Building a superpotential for a Cornell potential with a softened coupling for charmonium, one function at a time

In the continuum in three dimensions, H = −0.625∇² + V(r), in GeV and GeV⁻¹, for two quarks of mass 1.6, with V(r) = −0.6(1 − e^(−4r))/r + 0.16r. Bound the lowest level E with ℓ = 2 and with ℓ = 4 by factorizing H. Errors are relative to the kinetic energy.

Bounds are rounded outwards (lower ones down, upper ones up). Errors come from the printed numbers, unless stated otherwise; those marked "under" are worst cases, rounded up.

For ℓ = 2 and any φ(r), let A = d/dr − 3/r + φ. On reduced radial functions H = 0.625A†A + L, where L = V + 0.625(φ′ + 6φ/r − φ²), so E ≥ inf L (Barta), as A†A ≥ 0. If the solution of Au = 0 has a finite norm and energy, it gives the upper bound ⟨L⟩. Maximizing inf L is a convex problem. Of 32 candidate terms, each step adds the one that does best and can be rounded and proved in interval arithmetic, with near ties going to the shorter formula. A few of the others, picked by rank, are compared with it, using unrounded and uncertified optima. The tables give each step's bounds, L at a few radii, and the time to round and prove the lower bound. Errors are measured from the middle of the node count's interval.

1. Alone, √r leaves an error of 3.6%. Using √(1 + r) instead would make it 1.8 times as large, and using r/√(1 + r²) instead would make it 4.7 times as large. With φ = 0.4√r, L = −0.6/r + 1.625/√r + 0.06r + 0.6e^(−4r)/r ≥ 0.902, tightest at r ≈ 4.2. Here u = r³ exp(−4r^(3/2)/15).
2. Adding r e^(−0.5r) removes 92% of the error. That gain would be 94% as large with r/√(1 + r²), under 1% with a constant and under 1% with 1/r. With φ = 0.424√r − 0.1124r e^(−0.5r), L = −0.6/r + 1.7225/√r + 0.04764r − 0.49175e^(−0.5r) + 0.035125r e^(−0.5r) + 0.059572r^(3/2) e^(−0.5r) − 0.0078961r²e^(−r) + 0.6e^(−4r)/r ≥ 0.9158, tightest at r ≈ 2.1 and 4.9. Here u = r³ exp(−106r^(3/2)/375 − 0.4496e^(−0.5r) − 0.2248r e^(−0.5r)).
3. Adding r e^(−0.01r²) removes 62% of the error. That gain would be 75% as large with r/(100 + r²), 5.1% with 1/(1 + r) and under 1% with a constant. With φ = 0.46√r − 0.128r e^(−0.5r) − 0.01825r e^(−0.01r²), φ′ = 0.23/√r + 0.064(r − 2)e^(−0.5r) + 0.000365(r² − 50)e^(−0.01r²) and L ≥ 0.91654, tightest at r ≈ 2.9 and 5.2.
4. Adding r/√(100 + r²) removes 93% of the error. That gain would be 37% as large with r/(1 + r²). With φ = 0.3335√r − 0.03705r e^(−0.5r) − 0.0215r e^(−0.01r²) + 0.57685r/√(100 + r²), φ′ = 0.16675/√r + 0.018525(r − 2)e^(−0.5r) + 0.00043(r² − 50)e^(−0.01r²) + 57.685/(100 + r²)^(3/2) and L ≥ 0.916962, tightest at r ≈ 3.2 and 5.5.
5. Adding r e^(−r²) removes 64% of the error. That gain would be 53% as large with r/(4 + r²). With φ = 0.327√r − 0.03241r e^(−0.5r) − 0.021568r e^(−0.01r²) + 0.605632r/√(100 + r²) + 0.0033r e^(−r²), φ′ = 0.1635/√r + 0.016205(r − 2)e^(−0.5r) + 0.00043136(r² − 50)e^(−0.01r²) + 60.5632/(100 + r²)^(3/2) + 0.0033(1 − 2r²)e^(−r²) and L ≥ 0.916981, tightest at r ≈ 3.3, 5.4 and 8.3.

A validated node count gives 0.916991608 < E < 0.916991609, with a kinetic energy near 0.412.
step | lower | error | upper | error | L(1) | L(2.9) | L(4.1) | L(5.4) | L(8) | time
1 | 0.902 | 3.6% | 0.91751 | 0.13% | 1.096 | 0.921 | 0.902 | 0.912 | 0.980 | 10 ms
2 | 0.9158 | 0.29% | 0.917005 | 0.0033% | 0.9374 | 0.9166 | 0.9164 | 0.9163 | 0.9358 | 30 ms
3 | 0.91654 | 0.11% | 0.9169939 | 0.00056% | 0.9626 | 0.91655 | 0.91672 | 0.91655 | 0.91888 | 80 ms
4 | 0.916962 | 0.0072% | 0.9169916143 | 1.4×10⁻⁶% | 0.917128 | 0.916971 | 0.916980 | 0.916965 | 0.916987 | 0.1 s
5 | 0.916981 | 0.0026% | 0.9169916114 | under 9×10⁻⁷% | 0.91803 | 0.916990 | 0.916988 | 0.916981 | 0.916984 | 0.2 s

Refitting without one term multiplies the final unrounded error by 260 (√r), 22 (r e^(−0.5r)), 92 (r e^(−0.01r²)), 39 (r/√(100 + r²)) and 2.7 (r e^(−r²)). At step 5 the dual optimum (uncertified), the lowest-energy distribution that these terms can't rule out, puts probabilities 0.0425, 0.5282, 0.4146 and 0.0147 at r ≈ 1.65, 3.28, 5.38 and 8.29. Its ⟨r⟩ ≈ 4.16 and ⟨V⟩ ≈ 0.505 compare with the true 4.15 and 0.505.

For ℓ = 4, L = V + 0.625(φ′ + 10φ/r − φ²).

1. Alone, √r leaves an error of 3.4%. Using √(2 + r) instead would make it 1.7 times as large, and using a constant instead would make it 3.9 times as large. With φ = 0.38√r, L = −0.6/r + 2.49375/√r + 0.06975r + 0.6e^(−4r)/r ≥ 1.336, tightest at r ≈ 5.9. Here u = r⁵ exp(−19r^(3/2)/75).
2. Adding r/√(400 + r²) removes 97% of the error. That gain would be 97% as large with r/(400 + r²). With φ = 0.224√r + 1.31r/√(400 + r²), L = −0.6/r + 1.47/√r + 0.12864r + 9.00625/√(400 + r²) − 0.3668r^(3/2)/√(400 + r²) − 1.0725625r²/(400 + r²) − 0.81875r²/(400 + r²)^(3/2) + 0.6e^(−4r)/r ≥ 1.3531, tightest at r ≈ 5.2. Here u = r⁵ exp(−56r^(3/2)/375 − 1.31√(400 + r²)).
3. Adding r/(4 + r²) removes 88% of the error. That gain would be 93% as large with r/√(25 + r²). With φ = 0.258√r + 1.0946r/√(400 + r²) − 0.1474r/(4 + r²), φ′ = 0.129/√r + 437.84/(400 + r²)^(3/2) + 0.1474(2 + r)(r − 2)/(4 + r²)² and L ≥ 1.353636, tightest at r ≈ 4.3 and 7.0.

A validated node count gives 1.353709033 < E < 1.353709034, with a kinetic energy near 0.524.
step | lower | error | upper | error | L(3) | L(4.4) | L(5.8) | L(7.3) | L(10) | time
1 | 1.336 | 3.4% | 1.35465 | 0.18% | 1.449 | 1.359 | 1.337 | 1.350 | 1.426 | 10 ms
2 | 1.3531 | 0.12% | 1.3537118 | 0.00053% | 1.36122 | 1.35357 | 1.35325 | 1.35355 | 1.35346 | 30 ms
3 | 1.353636 | 0.014% | 1.35370921 | 0.000034% | 1.353945 | 1.353637 | 1.353665 | 1.353644 | 1.35578 | 90 ms

At step 3 the dual optimum (uncertified), the lowest-energy distribution that these terms can't rule out, puts probabilities 0.42 and 0.58 at r ≈ 4.3 and 7.0. Its ⟨r⟩ ≈ 5.87 and ⟨V⟩ ≈ 0.830 compare with the true 5.87 and 0.830.

These factorizations alone put the excitation energy between 0.436644 and 0.436729.